Ground state of 14 particles with the Riesz repulsion 1/r⁴ in a hard-walled ball

14 identical classical particles are confined to the ball ρ ≤ 1 in 3 dimensions. Each of the 91 pairs adds v = 1/r⁴, with r the straight-line distance. Enclose the lowest energy E₀ over all configurations.

Bounds are rounded outwards (lower ones down, upper ones up). Gaps come from the printed bounds.

The tangent in r² at r = 1.47 gives v ≥ 0.64246 − 0.19822r² (rounded outwards). All points lie in a ball of squared radius 1, so Σ_pairs r² ≤ 196, and E₀ ≥ 19.6.

The best of 600 numerical descents (point group D6d), with its particles grouped by ρ, and with distances and energies from the unrounded positions:
particles | ρ | nearest r | Σv within
14 | 1 | 0.9 to 1.05 | 47.31
The total, verified and rounded up, gives E₀ ≤ 47.4.

Let K(x, x′) = Σ_m K_m(ρ, ρ′) P_m(cos γ), with Legendre polynomials of the angle γ at the centre. If each K_m is a positive semidefinite form in a few functions of ρ, then Σ_ij K, with i = j included, is a sum of squares. Subtracting it and sharing the one-body terms among the pairs gives E₀ ≥ 91 min [v − 2K(x, x′) + W(x) + W(x′)] with W = −K(x, x)/13. With functions adapted to the trial configuration above, a semidefinite program picks K at sampled positions, and the minimum is then bounded rigorously on small cells that cover all positions. Its dual, the relaxed optimum, is a pair distribution that no configuration need have. The table gives its (uncertified) particle count and mean ρ. Gaps are relative to 14a|v′(a)| = 87.3, with a = 0.895 the median nearest distance.
functions for m = 0, 1, … | relaxed optimum | lower bound | gap | seconds
2 1 1 | 14 at 1 | 29.7 | 20% | 3.8
3 2 1 1 1 | 14 at 1 | 44.7 | 3.1% | 4.2
4 2 2 2 1 1 | 14 at 1 | 46.1 | 1.5% | 4.2
5 3 3 2 2 1 1 1 1 | 14 at 1 | 46.2 | 1.4% | 4.7
5 4 3 3 2 2 2 1 1 0 1 0 1 | 14 at 1 | 46.2 | 1.4% | 4.7

A harmonic costs nothing on a thin shell where its own sum vanishes. On the trial's largest row, the unrounded angles give Σ_ij P_m(cos γ) = 0, 0.18, 0, 0.14, 0, 35.16, 44.42, 0.19 for m = 1 to 8. Of the best kernel's gap of 1.2 (with shares from unrounded values), 20% is the trial's Σ_ij K, led by m = 2 (16%) and m = 4 (4%). Passing from sampled positions to whole cells loses 2%, and the rest is pairs above the minimum.

In all, 46.2 ≤ E₀ ≤ 47.4, a gap of 1.4% against the tangent's 32%.